A particle in a convex pentagon

The vertices are A(6, 0), B(10, 2), C(9, 8), D(3, 9) and E(0, 1). Bound the lowest eigenvalue λ of the continuum −∇² with hard walls.

Bounds are rounded outwards (lower ones down, upper ones up), and mean energies are rounded up. Gaps and errors come from the printed bounds.

Each side has a linear function d that vanishes on it, and a point's distance from it is d/|∇d|.

side | function | length | value at (6, 4) | length/distance
AB | d₁ = 2y + 6 − x | 2√5 | 8 | 5/4
BC | d₂ = 62 − 6x − y | √37 | 22 | 37/22
CD | d₃ = 57 − x − 6y | √37 | 27 | 37/27
DE | d₄ = 8x + 3 − 3y | √73 | 39 | 73/39
EA | d₅ = x + 6y − 6 | √37 | 24 | 37/24

The area is S = 64, the perimeter P = 31.264, and the last column adds up to Q = 7.7157. As 2d₁ + d₂ + d₄ = 77, the inradius is R ≤ 77/(2√5 + √37 + √73) ≤ 4.032. With j = 2.4048255… the first zero of J₀, the classical inequalities for convex regions give:

name | inequality | bound
Hersch | λ ≥ (π/2R)² | 0.1517
Makai | λ ≥ (πP/4S)² | 0.1472
Faber–Krahn | λ ≥ πj²/S | 0.2838
Pólya–Szegő | λ ≤ j²Q/2S | 0.3487
Pólya | λ ≤ (πP/2S)² | 0.5889

Next, |∇ψ|² = (1/10)(∂xψ + 3∂yψ)² + (1/10)(3∂xψ − ∂yψ)². The longest chords in these directions are (51/19)×(1, 3) (between D and (6/19, 18/19)) and (77/27)×(3, −1) (between B and (13/9, 131/27)). On a chord t×v, the squared derivative along v costs at least π²/t², so λ ≥ π²(361/26010 + 729/59290) ≥ 0.2583.

Barta's bound is the infimum of −∇²φ/φ for a positive φ. With φ = d₁^0.5 d₂^0.8 d₃^0.7 d₄^0.9 d₅^0.6 that ratio is

1.25/d₁² + 5.92/d₂² + 7.77/d₃² + 6.57/d₄² + 8.88/d₅² − 3.2/(d₁d₂) + 7.7/(d₁d₃) + 12.6/(d₁d₄) − 6.6/(d₁d₅) − 13.44/(d₂d₃) + 64.8/(d₂d₄) + 11.52/(d₂d₅) − 12.6/(d₃d₄) + 31.08/(d₃d₅) + 10.8/(d₄d₅).

Exact Bernstein coefficients on 13 triangles show it to be at least 0.205. At (5.8, 4.5), where d = (9.2, 22.7, 24.2, 35.9, 26.8), it is 0.2063. This bound is below Faber–Krahn's.

Crouzeix–Raviart elements prove λ₂ ≥ 0.721, so Temple's bound is mean − variance/(0.721 − mean). The trial states are d₁d₂d₃d₄d₅ times a polynomial. The mean energy and variance below belong to the polynomial that is best for Temple, and Rayleigh's upper bound has its own.

degree | terms | mean | variance | Temple | Rayleigh | gap/Rayleigh | time
0 | 1 | 0.3315 | 0.03474 | 0.2423 | 0.3315 | 27% | 6 ms
1 | 3 | 0.3229 | 0.01679 | 0.2807 | 0.3092 | 9.2% | 8 ms
2 | 6 | 0.3261 | 0.01745 | 0.2819 | 0.3060 | 7.9% | 10 ms
4 | 15 | 0.3541 | 0.02265 | 0.2923 | 0.3042 | 3.9% | 20 ms
6 | 28 | 0.37194 | 0.02641 | 0.2962 | 0.3037 | 2.5% | 30 ms
8 | 45 | 0.37313 | 0.02632 | 0.2974 | 0.30355 | 2.0% | 40 ms

Lehmann–Goerisch with 596 quintic finite-element functions gives 0.3034256 ≤ λ ≤ 0.3034257. Measured from the latter, Temple's error at degree 8 is about 48 times Rayleigh's. At A, with 144.0°, ψ grows as r^1.25, but these polynomials as r².